Weighted Anderson clusters for a spin-(1, ½) Heisenberg strip with two sites, one triangle and five squares per cell

Each cell n ∈ ℤ has spins aₙ and bₙ of lengths 1 and ½ (ħ = 1), and

H = Σₙ [aₙ·aₙ₊₁ + aₙ·bₙ₊₁ + bₙ·aₙ₊₂ + aₙ·aₙ₊₂ + bₙ·bₙ₊₁].

Bound the ground-state energy per cell, e, by sharing each coupling among its copies in a finite cluster, equally and then optimally.

Gaps come from the printed, rounded bounds.

If the translates of K add up to H, then e is at least K's lowest level. All bounds are verified and rounded outwards. On the consecutive sites a₁, b₁, a₂, b₂, a₃ (written a₁…a₃), equal shares give

K = (1/2) (a₁·a₂ + a₂·a₃) + a₁·b₂ + b₁·a₃ + a₁·a₃ + b₁·b₂.

The sectors of K begin at −3.573 for total spin 0 (4 multiplets), −3.801 for 1 (9), −2.469 for 2 (8), −0.116 for 3 (4) and 3.25 for 4 (1). So e ≥ −3.801.

On a₁…b₃, equal shares give

K = (1/2) (a₁·a₂ + a₂·a₃ + a₁·b₂ + a₂·b₃ + b₁·b₂ + b₂·b₃) + b₁·a₃ + a₁·a₃.

The sectors of K begin at −3.791 for total spin ½ (13 multiplets), −3.095 for 3/2 (17), −1.928 for 5/2 (12), 0.160 for 7/2 (5) and 3.25 for 9/2 (1). So e ≥ −3.791.

The lowest multiplet has ⟨a₁·a₂⟩ = −0.65 and ⟨a₂·a₃⟩ = 0.21; ⟨a₁·b₂⟩ = −0.74 and ⟨a₂·b₃⟩ = −0.90. To first order, moving part of a positive coupling to a copy with a higher mean raises the level. Optimizing and rounding gives

K = 0.45 a₁·a₂ + 0.55 a₂·a₃ + a₁·b₂ + b₁·a₃ + a₁·a₃ + 0.5 b₁·b₂ + 0.5 b₂·b₃.

The sectors of K begin at −3.726 for total spin ½, −3.692 for 3/2, −2.357 for 5/2, −0.055 for 7/2 and 3.25 for 9/2. So e ≥ −3.726. This cluster's −3.724 in the table below uses the shares before rounding.

Matrix-product states of bond dimension χ give e ≤ −2.320 (χ = 2), −2.571 (χ = 4), −2.650 (χ = 8), −2.684 (χ = 16), −2.702 (χ = 32) and −2.709 (χ = 48). For 8 of the 12 clusters tried, picked by their results, the table has the lower bound with equal shares, that level's total spin, and the bound with optimized shares. A gap is the distance to −2.709 as a fraction of |e| ≈ 2.709.

cluster | spins | states | equal shares | total spin | gap | optimized | gap | time
a₁…a₃ | 5 | 108 | −3.801 | 1 | 40% | −3.801 | 40% | 0.01 s
a₁…b₃ | 6 | 216 | −3.791 | ½ | 40% | −3.724 | 37% | 0.03 s
a₁…a₄ | 7 | 648 | −3.726 | ½ | 38% | −3.301 | 22% | 0.07 s
a₁…b₄ | 8 | 1296 | −3.481 | 1 | 28% | −3.234 | 19% | 0.3 s
b₁…b₅ | 9 | 2592 | −3.328 | ½ | 23% | −3.190 | 18% | 0.3 s
a₁…a₅ | 9 | 3888 | −3.208 | 1 | 18% | −3.006 | 11% | 0.6 s
a₁…b₅ | 10 | 7776 | −3.177 | ½ | 17% | −3.005 | 11% | 2 s
b₁…b₆ | 11 | 15552 | −3.100 | 0 | 14% | −3.001 | 11% | 7 s

So −3.001 ≤ e ≤ −2.709. The lower bound comes from the row b₁…b₆, whose shares are listed below. Optimized, a₁…a₅ already beats the −3.100 of eleven spins with equal shares.

On b₁…b₆, the rounded shares below, listed from left to right, prove e ≥ −3.001. At the optimum, some state of the lowest level gives all copies of a term one mean. The means are uncertified.

term | copies' means at equal shares | new shares | common mean at the optimum | trial state
aₙ·aₙ₊₁ | −1.03, −0.14, −0.14, −1.03 | 0.16, 0.34, 0.34, 0.16 | −0.429 | −0.543
aₙ·bₙ₊₁ | −0.79, −0.55, −0.68, −0.48 | 0.27, 0.23, 0.42, 0.08 | −0.659 | −0.637
bₙ·aₙ₊₂ | −0.48, −0.68, −0.55, −0.79 | 0.08, 0.42, 0.23, 0.27 | −0.660 | −0.637
aₙ·aₙ₊₂ | −0.84, −1.37, −0.84 | 0.43, 0.14, 0.43 | −1.041 | −0.730
bₙ·bₙ₊₁ | −0.41, −0.17, −0.11, −0.17, −0.41 | 0.02, 0.22, 0.52, 0.22, 0.02 | −0.212 | −0.162

Periodic rings have the uncertified energies per cell −2.1879 for 5 cells (above [−3.001, −2.709]) and −2.8684 for 6 (inside).

With coupling J on bₙ·bₙ₊₁, the cluster a₁…b₃ has these rounded best shares. The upper bounds use χ ≤ 16.

J | equal-share bound | shares of aₙ·aₙ₊₁ | aₙ·bₙ₊₁ | bₙ·bₙ₊₁ | e ≥ | e ≤
0.25 | −3.604 | 0.5, 0.5 | 1, 0 | 0.1, 0.15 | −3.558 | −2.570
0.5 | −3.658 | 0.45, 0.55 | 1, 0 | 0.2, 0.3 | −3.605 | −2.605
1.5 | −3.951 | 0.4, 0.6 | 0.98, 0.02 | 0.8, 0.7 | −3.874 | −2.775
2 | −4.132 | 0.4, 0.6 | 0.9, 0.1 | 1.1, 0.9 | −4.032 | −2.872